Bounds on the pair-binding energy of an eight-site piece of the triangular lattice in the attractive Hubbard model

The sites, with one orbital each, lie on a triangular grid:

 1   2   3
   4   5
 6   7   8

The 13 nearest-neighbour bonds are 1–2–3, 4–5, 6–7–8, 1–4, 2–4, 2–5, 3–5, 4–6, 4–7, 5–7 and 5–8. The Hamiltonian is H = −t Σ hᵢⱼ + U Σ nᵢ↑nᵢ↓, where hᵢⱼ = Σσ (c†ᵢσ cⱼσ + h.c.) hops along a bond. Here t = 1 and U = −3, so energies are in units of t.

E(N) is the lowest energy of this finite lattice model with N electrons and any spin. We bound Δ = E(6) + E(4) − 2E(5).

Bounds are rounded outwards (lower ones down, upper ones up). Differences and percentages come from the printed numbers.

The one-electron levels are −3.646, −1.414, −1, 0, 1, 1.414, 1.646 and 2, so five free electrons leave an open shell, with one in the orbital at −1. Site by site, the frontier orbital is (0.41, 0, −0.41, 0.41, −0.41, 0.41, 0, −0.41) at −1.

energy | N = 4 | N = 5 | N = 6 | second difference
free electrons | −10.120 | −11.120 | −12.120 | 0.000
least interaction energy | −6 | −6 | −9 | −3
best determinant found (upper bounds) | −12.040 | −13.516 | −15.589 | −0.597
Lanczos vector (upper bounds) | −12.535 | −14.085 | −16.499 | −0.864

The Lanczos vectors have spins 0, 1/2 and 0. To prove Δ < 0, a lower bound on E(5) must exceed the mean of its neighbours' upper bounds, −14.517. For each N we minimize ⟨H⟩ over moments for which ⟨A†B⟩ is a positive semidefinite matrix and ⟨A†(Σnᵢ − N)⟩ = 0, averaging over the four permutations of the sites that preserve H, and verify the dual solution in interval arithmetic. For N = 5 every multiplet has a member with total Sᶻ = ½, so that is fixed too. At odd N, operators that lead to an impossible sector are set to annihilate the state. Rung 0 draws A and B from 1, cᵢσ, nᵢ, nᵢ↑nᵢ↓, cᵢ↑cᵢ↓ and the spins Sᵢ, and each later rung adds a family, all together with adjoints, spin-rotated images and i ↔ j.

rung | added | most moments | seconds | E(4) ≥ | E(5) ≥ | E(6) ≥ | Δ ≥ | Δ ≤
0 | – | 124 | 0.1 | −16.120 | −17.120 | −21.120 | −9.070 | 5.206
1 | nᵢ↓cᵢ↑ on the 8 sites | 174 | 0.1 | −13.020 | −14.760 | −16.997 | −1.847 | 0.486
2 | c†ⱼ↓cᵢ↑cᵢ↓ on the 13 bonds | 472 | 0.5 | −12.937 | −14.593 | −16.932 | −1.699 | 0.152
3 | nᵢcⱼ↑ on the 13 bonds | 904 | 1.4 | −12.648 | −14.314 | −16.701 | −1.179 | −0.406
4 | c†ᵢσ cⱼσ′ and cᵢσ cⱼσ′ on the 13 bonds | 1246 | 3.2 | −12.628 | −14.286 | −16.683 | −1.141 | −0.462
5 | c†ₖ↓cᵢ↑cᵢ↓ on the 13 pairs i, k two bonds apart | 1841 | 7.6 | −12.610 | −14.229 | −16.611 | −1.051 | −0.576
6 | nᵢcₖ↑ on the 13 pairs i, k two bonds apart | 2226 | 16 | −12.579 | −14.176 | −16.568 | −0.977 | −0.682
7 | Sᶻᵢcⱼ↑ + S⁻ᵢcⱼ↓ on the 13 bonds | 3160 | 32 | −12.559 | −14.141 | −16.546 | −0.935 | −0.752

Rung 3 is the first to prove Δ < 0, so no chemical potential makes N = 5 the ground state. Moving one electron between two separate copies that hold 5 each lowers their total energy by 0.752 to 0.935. Rung 6 shows that the determinants' −0.597 is too high. The last brackets on the three energies are 0.024, 0.056 and 0.047 wide, which makes that on Δ 0.183 wide, or 21% of the trial states' |Δ|.

Rung 6 gives these bounds when it is told less about the sector. With only the mean number fixed, it admits an equal mixture of 4 and 6 electrons, so no list of operators could prove Δ < 0.

rung 6 with | E(4) ≥ | E(5) ≥ | E(6) ≥ | Δ ≥ | Δ ≤
no condition on Sᶻ | −12.579 | −14.603 | −16.568 | −0.977 | 0.172
only ⟨Σnᵢ⟩ = N | −12.585 | −14.640 | −16.569 | −0.984 | 0.246

These are some of the last rung's uncertified moments, with the symmetry-averaged trial states' in brackets.

moment | N = 4 | N = 5 | N = 6
⟨n₁⟩ | 0.331 (0.322) | 0.506 (0.490) | 0.714 (0.710)
⟨n₂⟩ | 0.865 (0.898) | 0.856 (0.902) | 0.808 (0.811)
⟨n₄⟩ | 0.472 (0.457) | 0.631 (0.618) | 0.764 (0.769)
Σ⟨nᵢ↑nᵢ↓⟩ | 1.068 (1.051) | 1.261 (1.210) | 1.833 (1.800)

Around other electron numbers, rung 6 gives:

N | E(N) ≥ | E(N) ≤ | Δ ≥ | trial Δ | Δ ≤
2 | −7.997 | −7.996 | – | – | –
3 | −9.811 | −9.807 | −0.962 | −0.917 | −0.909
4 | −12.579 | −12.535 | 1.083 | 1.178 | 1.266
5 | −14.176 | −14.085 | −0.977 | −0.864 | −0.682
6 | −16.568 | −16.499 | 1.196 | 1.422 | 1.560
7 | −17.626 | −17.491 | −1.133 | −0.999 | −0.729
8 | −19.547 | −19.482 | 1.343 | 1.575 | 1.705
9 | −19.995 | −19.898 | – | – | –